Choosing N-representability conditions beyond P, Q and G: 10 electrons in 8 orbitals of the cation O[C+]=S with its O–C bond stretched to 2.55 Å

The cation CHOS⁺ (SMILES O[C+]=S), with its O–C bond stretched from 1.22 to 2.55 Å. It lies in the xy plane. Bond lengths in Å: C–S 1.51. We keep 10 electrons in 8 localized RHF/6-31G* orbitals, and freeze the other 20. Filled in the mean field: 1 = sp(O), 2 = s(S), 3 = σ(O–C), 4 = π(C–S), 5 = πz(C–S). Empty: 6 = σ*(O–C), 7 = π*(C–S), 8 = πz*(C–S).

H = Σ h_pq E_pq + ½ Σ (pq|rs)(E_pq E_rs − δ_qr E_ps), where E_pq = a_p†a_q + b_p†b_q, and a and b annihilate up and down electrons. Our bounds are for this finite model, defined by these rounded integrals, with h_pq = h_qp, (pq|rs) = (qp|rs) = (rs|pq) and all others zero. Repulsion integrals under 6 were replaced by their mean field. All energies are in millihartree.
h11 = −3754, h22 = −3671, h33 = −3596, h44 = −3545, h55 = −3544, h66 = −3296, h77 = −3368, h88 = −3366, h12 = −5, h13 = −60, h14 = −5, h16 = −121, h17 = 10, h23 = 29, h24 = 1, h26 = −5, h34 = −11, h36 = 132, h37 = −17, h47 = −109, h58 = −108, h67 = 1
(11|11) = 918, (11|22) = 126, (11|33) = 330, (11|44) = 158, (11|55) = 157, (11|66) = 668, (11|77) = 188, (11|88) = 187, (22|22) = 576, (22|33) = 202, (22|44) = 395, (22|55) = 396, (22|66) = 150, (22|77) = 339, (22|88) = 339, (33|33) = 545, (33|44) = 312, (33|55) = 311, (33|66) = 387, (33|77) = 421, (33|88) = 422, (44|44) = 436, (44|55) = 397, (44|66) = 197, (44|77) = 414, (44|88) = 384, (55|55) = 436, (55|66) = 197, (55|77) = 384, (55|88) = 414, (66|66) = 639, (66|77) = 245, (66|88) = 245, (77|77) = 476, (77|88) = 435, (88|88) = 476
(13|13) = 18, (16|16) = 100, (24|24) = 51, (25|25) = 51, (26|26) = 7, (27|27) = 40, (28|28) = 40, (34|34) = 20, (35|35) = 20, (36|36) = 125, (37|37) = 58, (38|38) = 58, (45|45) = 19, (47|47) = 114, (48|48) = 12, (57|57) = 12, (58|58) = 114, (67|67) = 10, (68|68) = 10, (78|78) = 20
(11|13) = −7, (11|17) = −10, (11|23) = 17, (11|26) = 45, (11|34) = 6, (11|36) = 169, (11|37) = 9, (11|47) = 36, (11|58) = 36, (22|16) = 7, (22|23) = −8, (22|26) = −38, (22|36) = −33, (22|47) = −106, (22|58) = −106, (33|13) = 10, (33|16) = 29, (33|26) = 13, (33|36) = −103, (33|47) = 124, (33|58) = 123, (44|16) = 12, (44|23) = −13, (44|26) = −14, (44|36) = −68, (44|47) = −11, (55|16) = 12, (55|23) = −13, (55|26) = −14, (55|36) = −67, (55|58) = −11, (66|16) = 14, (66|17) = −6, (66|23) = 13, (66|26) = 40, (66|36) = 117, (66|47) = 55, (66|58) = 55, (77|16) = 17, (77|23) = −14, (77|26) = −8, (77|36) = −107, (77|47) = 71, (77|58) = 61, (88|16) = 17, (88|23) = −14, (88|26) = −8, (88|36) = −107, (88|47) = 61, (88|58) = 71
(12|16) = 8, (13|16) = 42, (16|47) = 6, (16|58) = 6, (23|36) = 10, (24|27) = −44, (25|28) = −44, (26|36) = 14, (26|47) = 12, (26|58) = 12, (27|37) = −10, (28|38) = −10, (34|37) = 33, (34|46) = −6, (34|67) = −13, (35|38) = 33, (35|56) = −6, (35|68) = −13, (36|47) = −41, (36|58) = −41, (37|46) = −11, (37|67) = −23, (38|56) = −11, (38|68) = −23, (45|78) = 15, (47|58) = 90, (48|57) = 12

How cheaply can we bound the energy E of the lowest singlet to within 1.5? The variational 2-RDM (two-electron reduced density matrix) lower bound, or bootstrap, is a semidefinite program. Its unknowns are the one- and two-body moments (expectation values), and it minimizes ⟨H⟩ under conditions that the true state meets. The moments that it finds, the minimizer, need not be those of any state. They can be taken real, and averaged over spin rotations and the changes of orbitals' signs that leave H unchanged. We start with the sum rules ⟨N⟩ = 10, ⟨E_pq N⟩ = 10⟨E_pq⟩ and ⟨S²⟩ = 0, and with ⟨O†O⟩ ≥ 0 for every O that removes two electrons (the P condition), adds two (Q) or moves one (G). At each step we try further conditions, going on to larger ones, up to a limit, if none gains much. We shortlist them by their results, and from that list keep the cheapest that meets the target, or else the cheapest that gains at least half as much as the best.

For orbital 1, say, α1 = a1†a1, β1 = b1†b1, α1′ = 1 − α1, n1 = E11, m1 = 2 − n1, S1 is its spin, and z1, s1 and d1 project on zero, single and double occupation. A configuration lists the number of electrons in each orbital. The upper bound comes from a trial state, here the lowest singlet eigenvector, at −22657.55. Its main configurations, with their weights rounded down, are 22222000 76.7%, 22122100 5.0%, 22022200 4.5%, 22121101 2.0%, 22112110 2.0%, 22211011 1.9%. Numbers are computed in floating point unless they are called proved. Proved bounds are rounded outwards. Unproved energies and gains can be off by 1 in their last digit, as we round them so that they add up. Working uses the printed numbers, an expectation value given without working uses the unrounded moments, and a 0 may be a small number rounded.

Step 1. P, Q and G give −22681.74, which leaves a gap of 24.19. We show a few of the moments, rounded, in units of 10⁻³. We mostly pick ones that differ a lot from the trial state's, or that a test below depends on.
moment | meaning | trial state | minimizer
d8 | πz*(C–S) doubly occupied | 27 | 53
n6 | electrons in σ*(O–C) | 224 | 293
m1n6 | holes in sp(O) times electrons in σ*(O–C) | 24 | 69
m3n6 | holes in σ(O–C) times electrons in σ*(O–C) | 320 | 367
m3n8 | holes in σ(O–C) times electrons in πz*(C–S) | 52 | 151
S6·S8 | spin correlation of σ*(O–C) and πz*(C–S) | −16 | −18
E74E85 | electrons from π(C–S) to π*(C–S) and from πz(C–S) to πz*(C–S) | −269 | −356
Against the trial state, the minimizer changes the terms of H that move no electrons by +20.5. Among the others, it saves most on moving two electrons from π(C–S) and πz(C–S) to π*(C–S) and πz*(C–S) (−15.0), then a pair from σ(O–C) to πz*(C–S) (−9.4), then a pair from σ(O–C) to π*(C–S) (−9.3).
With K = n6 + n7 + n8 electrons excited, ⟨K(K − 1)⟩/⟨K⟩ would be 1 for double excitations alone. It is 1.11 in the trial state and 1.75 in the minimizer, whose excitations come in larger bunches.

To find the numbered tests, we scan thousands of simple inequalities at the minimizer, and pick a few that it breaks, favouring short ones with a large estimated gain. For contrast, we sometimes add one that it meets.

(1) An orbital that is empty or doubly occupied acts as a spin ½ (Anderson's pseudospin), which adding a pair flips. W = ¼[(n6 − 1)(n8 − 1) + (E68² + E86²)] is a product of the pseudospins of σ*(O–C) and πz*(C–S). It is ¼ or −¾ if neither is singly occupied, and otherwise 0. So W ≤ ¼(1 − s6).
⟨¼(1 − s6) − W⟩ = ⟨¼ n8 + ½ d6 − ¼ n6n8 − ½ E86²⟩ = ¼(130) + ½(65) − ¼(104) − ½(37) = 20.5, so it holds. The trial state gives 37.

(2) X = α6 + β6 − α1′ − α3′ takes integer values, so X(X − 1) ≥ 0.
⟨½X(X − 1)⟩ = ⟨α1′ + α3′ + α1′α3′ − α1′α6 − α1′β6 − α3′α6 − α3′β6 + α6β6⟩ = 18 + 119 + 1 − 18 − 17 − 106 − 78 + 65 = −16, which is impossible. The trial state gives 4.7.

(3) The spin of πz*(C–S) can't pair fully with πz(C–S) and σ*(O–C) at once. They have spin j ≤ 1, and its product with a spin ½ is at least −(j + 1)/2. So S8·(S5 + S6) ≥ −s8.
⟨s8 + S5·S8 + S6·S8⟩ = 23 + (−18) + (−18) = −13, which is impossible. The trial state gives 16.3. Mixing in 13/29.3 ≈ 44% of the trial state would repair it, so alone it can close at most that much of the gap.

Erdahl's T1 condition is ⟨O†O + OO†⟩ ≥ 0 for any sum O of products of three annihilators. The three-body terms cancel. T2 is like T1, but for products of a creator followed by two annihilators. T2′ extends T2 by letting each of its two squares add its own single annihilators, on any of the same orbitals, to O. Braces limit O to some orbitals. Three sets in braces give the orbitals for each of O's three factors. Doublet or quartet limits O to that spin. We can ask that a few orbitals have a positive reduced density matrix, with only the electron numbers and spins that the other orbitals can complete. Its higher moments are new unknowns, shared with any other condition on those orbitals.
A condition's cost is its number of Lagrange multipliers: one for an equation or inequality, and r(r + 1)/2 for each spin block with r rows, which makes 6304 for P, Q and G. Its least eigenvalue is that of its matrix at the current minimizer, in the moments' units, with a row for each distinct product of operators. Its gain is the rise in the bound when we add it and solve again. A density matrix has a row for each allowed state. Higher moments are chosen to make the least eigenvalue as large as possible, even where kept conditions share them.
To search for good orbitals for a type of condition, we estimate the gains of many choices, solve with up to three of the most promising, and list the best. Other candidates may just take the orbitals of a numbered test. In all we solve with 12 conditions, and list 8.
condition | cost | least eigenvalue | gain
(3) alone | 1 | – | 0.23
density matrix of {6,8} | 15 | −0.14 | 0.00
density matrix of {1,3,6} | 105 | −0.87 | 3.64
(3) for every choice of orbitals | 168 | – | 0.35
T1 on {3,5,6,8} | 220 | −24 | 3.68
T2 on {3,6}†{4,5,7}{4,5,8} | 484 | −23 | 3.92
quartet T2 on {3,4,5,6,7,8}†{3,6,8}{5,6,8} | 666 | −20 | 3.41
T2′ on {6,7,8}†{4,5}{7,8} | 673 | −23 | 3.50
We keep the density matrix of {1,3,6}, and the gap falls to 20.55.

Step 2.
moment | meaning | trial state | minimizer
d7 | π*(C–S) doubly occupied | 27 | 48
m3n7 | holes in σ(O–C) times electrons in π*(C–S) | 52 | 123
m3n8 | holes in σ(O–C) times electrons in πz*(C–S) | 52 | 127
m5n8 | holes in πz(C–S) times electrons in πz*(C–S) | 146 | 203
E74E85 | electrons from π(C–S) to π*(C–S) and from πz(C–S) to πz*(C–S) | −269 | −357
⟨K(K − 1)⟩/⟨K⟩ is 1.69, against 1.11 in the trial state.

(4) The spin of πz(C–S) can couple to π*(C–S) only while that holds one electron, and S5·S7 is −¾ in a singlet and ¼ in a triplet. So S5·S7 ≤ ¼ s7.
⟨¼ s7 − S5·S7⟩ = ¼(31) − 12 = −4.25, which is impossible. The trial state gives 7.3. So alone it can close at most 4.25/11.55 ≈ 37% of the gap.

(5) Let T = S2 + S5 + S8, the spin of s(S), πz(C–S) and πz*(C–S), and X = s5 − s2 − s8. If just 5 is singly occupied, X = 1 and a spin is left over, so T² ≥ ¾. Otherwise X ≤ 0. So T² ≥ ¾X.
⟨T² − ¾X⟩ = ⟨(3/2) s2 + (3/2) s8 + 2 S2·S5 + 2 S2·S8 + 2 S5·S8⟩ = (3/2)(2) + (3/2)(30) + 2(0) + 2(0) + 2(−22) = 4, so it holds. The trial state gives 42.

(6) X = α5′ + α7 − α8 takes integer values, so X(X − 1) ≥ 0.
⟨½X(X − 1)⟩ = ⟨α8 + α5′α7 − α5′α8 − α7α8⟩ = 63 + 10 − 58 − 20 = −5, which is impossible. The trial state gives 11.1. So alone it can close at most 5/16.1 ≈ 31% of the gap.

(7) This tests the spins and occupations of πz(C–S), π*(C–S) and πz*(C–S) with the T2 operators u = a7†a5a8 and v = b7†b5a8, writing (u,v) for ⟨u†v + vu†⟩.
(u,u) = ⟨α5α7′α8 + α5′α7α8′⟩ = ⟨α8 + α5′α7 − α5′α8 − α7α8⟩ = 63 + 10 − 58 − 20 = −5, which is already impossible
(v,v) = ⟨β5β7′α8 + β5′β7α8′⟩ = ⟨α8 + β5′β7 − β5′α8 − β7α8⟩ = 63 + 10 − 43 − 22 = 8
(u,v) = ⟨a5†b7†b5a7⟩ = −8
For O = 2u + v, (O,O) = 4(−5) + 8 + 4(−8) = −44, which is impossible. The trial state gives 47.

We solve with 20 conditions, and list 12. From a long list like this one we also drop some at random, but never the best of all.
condition | cost | least eigenvalue | gain
(6) alone | 1 | – | 0.12
(4) alone | 1 | – | 0.11
(7) with any coefficients | 3 | −8.5 | 0.44
density matrix of {5,7} | 15 | −2.1 | 0.11
T1 on {3,6,8} | 37 | −8.3 | 0.25
density matrix of {5,7,8} | 105 | −1.4 | 1.10
T2′ on {4,7}†{5}{5,8} | 108 | −11 | 0.73
T2 on {7,8}†{4,5}{7,8} | 172 | −14 | 1.42
T2 on {3,6}†{4,5,7}{4,5,8} | 484 | −14 | 2.76
T1 on {3,4,6,7,8} | 875 | −19 | 3.53
T2′ on {5,7,8}†{4,5,7}{4,7,8} | 1446 | −23 | 2.50
T1 on {3,4,5}{6,7,8}{3,4,5,7,8} | 1497 | −21 | 6.34
We keep T1 on {3,4,6,7,8}, and the gap falls to 17.02.

Step 3.
moment | meaning | trial state | minimizer
d8 | πz*(C–S) doubly occupied | 27 | 46
m3n8 | holes in σ(O–C) times electrons in πz*(C–S) | 52 | 105
n6n8 | electrons in σ*(O–C) times electrons in πz*(C–S) | 45 | 92
S4·S8 | spin correlation of π(C–S) and πz*(C–S) | 5 | 11
E74E85 | electrons from π(C–S) to π*(C–S) and from πz(C–S) to πz*(C–S) | −269 | −329
⟨K(K − 1)⟩/⟨K⟩ is 1.54, against 1.11 in the trial state.

(8) W = 3 S5·S8 − 5 S4·S8 vanishes unless πz*(C–S) has an unpaired electron. If only orbital 5 has one too, W ≥ −9/4, and if only 4 has, W ≥ −5/4. If both have, W is −½ in the quartet and −3 or 4 in the doublets. So W ≥ −3 s8.
⟨3 s8 + 3 S5·S8 − 5 S4·S8⟩ = 3(30) + 3(−23) − 5(11) = −34, which is impossible. The trial state gives 69.

Three-positivity is ⟨O†O⟩ ≥ 0 for every O with terms of degree one and three, with the three-body moments as new unknowns.
We solve with 16 conditions, and list 9.
condition | cost | least eigenvalue | gain
density matrix of {4,5,8} | 105 | −0.72 | 0.30
quartet T2 on {3,5,6,8} | 300 | −13 | 2.06
T1 on {1,3,5,6,8} | 875 | −19 | 3.49
density matrix of {3,5,6,8} | 902 | −0.53 | 5.02
three-positivity on {3,5,8} | 1094 | −12 | 1.18
T2 on {3,5,6,8}†{3,6}{5,6,8} | 1200 | −21 | 2.85
T2′ on {3,5,6,8}†{5,8}{3,6,8} | 1588 | −24 | 3.15
T2′ on {3,5,6,8}†{5,6,8}{3,5,6,8} | 2646 | −27 | 3.49
T1 on {3,4,5,6,7,8} | 2695 | −19 | 5.27
We keep T1 on {1,3,5,6,8}, and the gap falls to 13.53.

Step 4.
moment | meaning | trial state | minimizer
d7 | π*(C–S) doubly occupied | 27 | 38
n7 | electrons in π*(C–S) | 105 | 125
S5·S7 | spin correlation of πz(C–S) and π*(C–S) | 5 | 15
E73² | a pair from σ(O–C) to π*(C–S) | −78 | −165
E74E85 | electrons from π(C–S) to π*(C–S) and from πz(C–S) to πz*(C–S) | −269 | −313
Against the trial state, the minimizer changes the terms of H that move no electrons by +15.8. Among the others, it saves most on moving two electrons from π(C–S) and πz(C–S) to π*(C–S) and πz*(C–S) (−7.9), then a pair from σ(O–C) to π*(C–S) (−5.1), then a pair from sp(O) to σ*(O–C) (−3.5).
⟨K(K − 1)⟩/⟨K⟩ is 1.38, against 1.11 in the trial state.

(9) This tests the amplitude for moving two electrons from π(C–S) and σ*(O–C) to σ(O–C) and π*(C–S) with the T2 operators u = b7†a4a7, v = b5†a4a5, w = b3†a3a4 and x = b6†a3a7.
(u,u) = ⟨α4α7β7′ + α4′α7′β7⟩ = ⟨α7 − α4′α7 + α4′β7 − α7β7⟩ = 62 − 48 + 33 − 38 = 9
(v,v) = ⟨α4α5β5′ + α4′α5′β5⟩ = ⟨β5′ + α4′α5′ − α4′β5′ − α5′β5′⟩ = 56 + 4 − 14 − 28 = 18
(w,w) = ⟨α3β3′α4 + α3′β3α4′⟩ = ⟨β3′ − α3′β3′ + α3′α4′ − β3′α4′⟩ = 112 − 63 + 7 − 21 = 35
(x,x) = ⟨α3β6′α7 + α3′β6α7′⟩ = ⟨α7 + α3′β6 − α3′α7 − β6α7⟩ = 62 + 68 − 19 − 24 = 87
(u,v) = ⟨−a5†b7†b5a7⟩ = 10
(u,w) = ⟨a3†b7†b3a7⟩ = −3
(u,x) = ⟨−a3†b7†b6a4⟩ = −30
(v,w) = ⟨a3†b5†b3a5⟩ = 12
(v,x) = 0
(w,x) = ⟨−a7†b3†b6a4⟩ = 1
For O = 3u − 2v + w + x, (O,O) = 9(9) + 4(18) + 35 + 87 − 12(10) + 6(−3) + 6(−30) − 4(12) − 4(0) + 2(1) = −89, which is impossible. The trial state gives 63.

We solve with 16 conditions, and list 12.
condition | cost | least eigenvalue | gain
(9) with any coefficients | 10 | −6.5 | 0.39
three-positivity on {2,3,6} | 1094 | −2.5 | 0.53
T2 on {3,5,6,7}†{3,4}{3,5,7} | 1200 | −7.9 | 0.69
density matrices of {1,3,6,7} and {4,5,7,8} | 1804 | −0.32 | 2.46
quartet T2 on {3,4,5,6,7,8} | 4095 | −10 | 2.53
T2 on {3,4,5,7,8}†{3,7,8}{4,5,7,8} | 6085 | −14 | 1.93
T1 on {1,3,4,5,6,7,8} | 6958 | −10 | 3.30
quartet T2 on {3,4,5,6,7,8}†{3,4,5,6,8}{2,4,5,6,7,8} | 7260 | −10 | 2.96
T1 on {3,6,7,8}{4,5,6,7,8}{1,2,3,4,5,7,8} | 9691 | −10 | 3.15
all of T1 | 15792 | −10 | 5.45
three-positivity on {1,3,6,7,8} | 21330 | −3.9 | 3.32
T2′ on {2,3,4,5,6,7,8}†{3,7,8}{3,4,5,6,7,8} | 24276 | −19 | 6.10
We keep T1 on {1,3,4,5,6,7,8}, and the gap falls to 10.23.

Step 5. The unit is now 10⁻⁴.
moment | meaning | trial state | minimizer
n7 | electrons in π*(C–S) | 1047 | 1218
z2 | s(S) empty | 14 | 47
m2n6 | holes in s(S) times electrons in σ*(O–C) | 40 | 209
E62n6 | an electron from s(S) to σ*(O–C), times electrons in σ*(O–C) | −94 | −230
E74E85 | electrons from π(C–S) to π*(C–S) and from πz(C–S) to πz*(C–S) | −2688 | −3004

(10) This tests the amplitude for moving an electron from s(S) to σ*(O–C) with the T2 operators u = b2†a2a6 and v = b6†a2a6.
(u,u) = ⟨α2β2′α6 + α2′β2α6′⟩ = ⟨α2′ − α2′β2′ − α2′α6 + β2′α6⟩ = 62 − 47 − 54 + 50 = 11
(v,v) = ⟨α2α6β6′ + α2′α6′β6⟩ = ⟨α6 − α2′α6 + α2′β6 − α6β6⟩ = 1178 − 54 + 50 − 638 = 536
(u,v) = ⟨b6†b2α2′ − b6†b2α6⟩ = 2 − (−115) = 117
For O = 5u − v, (O,O) = 25(11) + 536 − 10(117) = −359, which is impossible. The trial state gives 232. So alone it can close at most 359/591 ≈ 61% of the gap.

We solve with 10 conditions, and list 9.
condition | cost | least eigenvalue | gain
(10) alone | 1 | – | 0.10
T2 on {2,6}†{2}{6} | 13 | −13 | 0.10
density matrices of {1,2,3,6} and {2,3,6,7} | 1804 | −1.1 | 2.05
three-positivity on {1,2,3,6} | 5732 | −26 | 1.94
all of T1 | 15792 | −36 | 2.15
T2′ on {3,4,5,6,7,8}†{3,6,7,8}{4,5,6,7,8} | 23271 | −104 | 2.75
T2′ on {2,3,4,5,6,7,8}†{3,7,8}{3,4,5,6,7,8} | 24276 | −103 | 3.20
quartet T2 | 25200 | −65 | 2.58
T2′ on {2,3,4,5,6,7,8}†{3,5,6,7,8}{2,3,4,5,6,7,8} | 64155 | −125 | 6.28
We keep T2′ on {2,3,4,5,6,7,8}†{3,7,8}{3,4,5,6,7,8}, and the gap falls to 7.03.

Step 6.
moment | meaning | trial state | minimizer
m4 | holes in π(C–S) | 988 | 1099
n6 | electrons in σ*(O–C) | 2243 | 2421
z2 | s(S) empty | 14 | 34
E62n6 | an electron from s(S) to σ*(O–C), times electrons in σ*(O–C) | −94 | −201
E74E85 | electrons from π(C–S) to π*(C–S) and from πz(C–S) to πz*(C–S) | −2688 | −2963

(11) This tests the amplitude for moving an electron from s(S) to σ*(O–C) with the T2 operators u = b2†a2a6, v = b2†a2a3 and w = b6†a2a6.
(u,u) = ⟨α2β2′α6 + α2′β2α6′⟩ = ⟨α2′ − α2′β2′ − α2′α6 + β2′α6⟩ = 53 − 34 − 42 + 28 = 5
(v,v) = ⟨α2β2′α3 + α2′β2α3′⟩ = ⟨β2′ − α2′β2′ + α2′α3′ − β2′α3′⟩ = 53 − 34 + 21 − 31 = 9
(w,w) = ⟨α2α6β6′ + α2′α6′β6⟩ = ⟨α6 − α2′α6 + α2′β6 − α6β6⟩ = 1211 − 42 + 28 − 647 = 550
(u,v) = ⟨−a6†a3α2′ + a6†a3β2′⟩ = −10 + (−2) = −12
(u,w) = ⟨b6†b2α2′ − b6†b2α6⟩ = −1 − (−101) = 100
(v,w) = ⟨−a3†b6†b2a6⟩ = 18
For O = 5u + 3v − w, (O,O) = 25(5) + 9(9) + 550 + 30(−12) − 10(100) − 6(18) = −712, which is impossible. The trial state gives 158.

condition | cost | least eigenvalue | gain
density matrix of {2,3,6} | 105 | −2.0 | 0.41
all of T1 | 15792 | −32 | 1.45
T2 on {2,3,6,7,8}†{2,3,4}{2,3,4,5,6,7,8} | 16545 | −25 | 0.30
quartet T2 | 25200 | −31 | 0.66
We keep all of T1, and the gap falls to 5.58.

Step 7.
moment | meaning | trial state | minimizer
m4 | holes in π(C–S) | 988 | 1098
m5 | holes in πz(C–S) | 990 | 1099
n6 | electrons in σ*(O–C) | 2243 | 2398
E63 | an electron from σ(O–C) to σ*(O–C) | 2352 | 2321
E74E85 | electrons from π(C–S) to π*(C–S) and from πz(C–S) to πz*(C–S) | −2688 | −2933
Against the trial state, the minimizer changes the terms of H that move no electrons by +10.2. Among the others, it saves most on moving two electrons from π(C–S) and πz(C–S) to π*(C–S) and πz*(C–S) (−4.1), then an electron from σ(O–C) to σ*(O–C) (−2.5), then an electron from π(C–S) to π*(C–S) (−1.6).

condition | cost | least eigenvalue | gain
three-positivity on {1,2,3,6,8} | 21330 | −16 | 0.55
quartet T2 | 25200 | −18 | 0.37
T2 on {2,3,4,5,6,7,8}†{3,4,6,7,8}{2,3,4,5,6,7,8} | 59640 | −20 | 1.12
We keep T2 on {2,3,4,5,6,7,8}†{3,4,6,7,8}{2,3,4,5,6,7,8}, and the gap falls to 4.46.

Step 8.
moment | meaning | trial state | minimizer
m1 | holes in sp(O) | 123 | 177
m5 | holes in πz(C–S) | 990 | 1076
n6 | electrons in σ*(O–C) | 2243 | 2419
E63 | an electron from σ(O–C) to σ*(O–C) | 2352 | 2338
E74E85 | electrons from π(C–S) to π*(C–S) and from πz(C–S) to πz*(C–S) | −2688 | −2844

condition | cost | least eigenvalue | gain
three-positivity on {1,2,3,6,7} | 21330 | −5.0 | 0.52
three-positivity on {1,2,3,6,8} | 21330 | −4.4 | 0.40
quartet T2 | 25200 | −19 | 0.14
We keep three-positivity on {1,2,3,6,7}, and the gap falls to 3.94.

We stop here, at our limit of eight steps.

These eight additions cost 129851, and fall short of the target. Leaving out each addition in turn would lose 0.00, 0.00, 0.00, 0.00, 0.18, 0.23, 1.01 and 0.52. For comparison, P, Q and G would leave 8.17 with all of T1 at a cost of 15792, or 3.17 with all of T2′ at a cost of 164856.

For the conditions that we kept, the Lagrange multipliers write H as a constant plus terms with nonnegative expectation values (a sum-of-squares certificate, too long to print). Rounding them and the trial state, checking in exact arithmetic and rounding the result outwards proves −22661.50 ≤ E ≤ −22657.54.
Evaluating the certificate in the trial state shows where the remaining gap is, rounded so as to add up: 0.08 in P, 0.40 in Q, 1.16 in G, 0.27 in T2′ on {2,3,4,5,6,7,8}†{3,7,8}{3,4,5,6,7,8}, 0.33 in all of T1, 1.40 in T2 on {2,3,4,5,6,7,8}†{3,4,6,7,8}{2,3,4,5,6,7,8} and 0.30 in three-positivity on {1,2,3,6,7}. The other conditions have under 0.01 each.